Stability against breakup of charges (+1, −1, −2, +2) of masses (10, 2, 2, 1) in a plane

Four point charges move in a continuous plane, with H = Σ pᵢ²/2mᵢ + Σᵢ<ⱼ qᵢqⱼ/rᵢⱼ and ħ = 1. Particles 1 to 4 have charges +1, −1, −2, +2 and masses 10, 2, 2, 1. E is the bottom of the spectrum, at zero total momentum. Labels such as 12 name groups of particles. Is there a bound state, and by how much?

All bounds are rounded outwards (lower ones down, upper ones up), with T and the required −V rounded up. Percentages come from the printed numbers and, except the first trial function's, are rounded down.

By the HVZ theorem the continuum starts at the lowest breakup into two fragments. A trial energy proves binding only against lower bounds on those. A fragment with no attraction counts as 0, and a pair with attraction −g/r and ν = 1/mᵢ + 1/mⱼ has −2g²/ν. Triples are bounded below by a verified local energy (Barta) or by their pairs. Upper bounds come from Gaussians or from their own breakups. Rounded outwards:
12: g = 1, ν = 0.6, energy [−3.3334, −3.3333]
13: g = 2, ν = 0.6, energy [−13.3334, −13.3333]
24: g = 2, ν = 1.5, energy [−5.3334, −5.3333]
34: g = 4, ν = 1.5, energy [−21.3334, −21.3333]
123: [−13.3564, −13.3333], not shown to be below its pair 13
124: [−5.3434, −5.3333], not shown to be below its pair 24
134: [−23.5138, −23.3555], at least 9.4% below its pair 34
234: [−21.4244, −21.3379], at least 0.021% below its pair 34

The breakups are:
fragments | their charges | energy
12 + 34 | 0, 0 | [−24.6668, −24.6666]
134 + 2 | +1, −1 | [−23.5138, −23.3555]
234 + 1 | −1, +1 | [−21.4244, −21.3379]
13 + 24 | −1, +1 | [−18.6668, −18.6666]
123 + 4 | −2, +2 | [−13.3564, −13.3333]
124 + 3 | +2, −2 | [−5.3434, −5.3333]
14 + 23 | +3, −3 | 0
The lowest is 12 + 34.

A first trial function is exp(−Σ aᵢⱼrᵢⱼ²), with a₁₂ = 4.3, a₁₃ = 0.12, a₂₄ = 0.021, a₃₄ = 11 and the rest zero. Its kinetic energy is Σaν ≈ (4.3 × 0.6 + 0.12 × 0.6 + 0.021 × 1.5 + 11 × 1.5) ≈ 19.18. Each ⟨1/r⟩ is √(2π/Ω), where Ω is the pair's resistance in a network of conductances aᵢⱼ: Ω₁₂ = 0.2316, Ω₁₃ = 7.099, Ω₁₄ = 7.163, Ω₂₃ = 7.262, Ω₂₄ = 7.325, Ω₃₄ = 0.09076. The potential energy is −5.209 − 2 × 0.9408 + 2 × 0.9366 + 2 × 0.9302 − 2 × 0.9262 − 4 × 8.320 ≈ −38.49. The total, about −19.31, is 22% short of −24.6668.

Sums of such Gaussians, with every aᵢⱼ locally optimized as a random search adds terms, under a growing cap on their widths, give in ball arithmetic the upper bounds U. Margins are relative, and rounded down.
Gaussians | U | margin below −24.6668 | seconds
1 | −19.35 | −21.6% | 0.04
3 | −23.37 | −5.26% | 0.1
8 | −25.03 | 1.47% | 0.4
20 | −26.3374 | 6.77% | 0.9
60 | −26.5881 | 7.78% | 1.9
200 | −26.6147 | 7.89% | 7.4

U first passes −24.6668 with eight Gaussians. The system is bound, by at least 1.94. A separate splitting of H into triples gives E ≥ −29.314, so the binding energy is at most 4.65.

In the last trial state (⟨1/r⟩ is rounded so as to raise the energy, and ⟨r⟩ is uncertified):
pairs | qᵢqⱼ | ⟨1/r⟩ | ⟨r⟩ | ⟨r⟩ of the pair alone
12 | −1 | 5.2600 | 0.359 | 0.300
13 | −2 | 9.7449 | 0.234 | 0.150
14 | +2 | 4.8945 | 0.327 | –
23 | +2 | 3.6623 | 0.426 | –
24 | −2 | 4.4864 | 0.420 | 0.375
34 | −4 | 9.1550 | 0.227 | 0.188
Its potential energy is thus V ≤ −53.229, and its kinetic energy is found to be T ≤ 15.569/m₁ + 4.5069/m₂ + 21.762/m₃ + 11.924/m₄. For other masses the same state, best dilated, gives E ≤ −V²/(4T). That proves binding if it's below each breakup whose fragments don't have opposite charges, since a 1/r tail binds any that do. For example:
change | T | E ≤ | those breakups ≥ | verdict
m₁ × 0.8 | 27.005 | −26.229 | −24.534 (12 + 34) | bound
m₁ × 1.25 | 26.304 | −26.928 | −24.782 (12 + 34) | bound
m₂ × 0.8 | 27.179 | −26.061 | −24.092 (12 + 34) | bound
m₂ × 1.25 | 26.165 | −27.071 | −25.334 (12 + 34) | bound
m₃ × 0.8 | 29.336 | −24.145 | −23.026 (12 + 34) | bound
m₃ × 1.25 | 24.440 | −28.982 | −26.191 (12 + 34) | bound
m₄ × 0.8 | 29.597 | −23.932 | −21.620 (12 + 34) | bound
m₄ × 1.25 | 24.231 | −29.232 | −27.949 (12 + 34) | bound
At the original masses it's enough that −V ≥ 51.246 > √(4 × 26.616 × 24.6668). The repulsions add up to at most 17.12 and can only raise thresholds, so they could all be 11% stronger.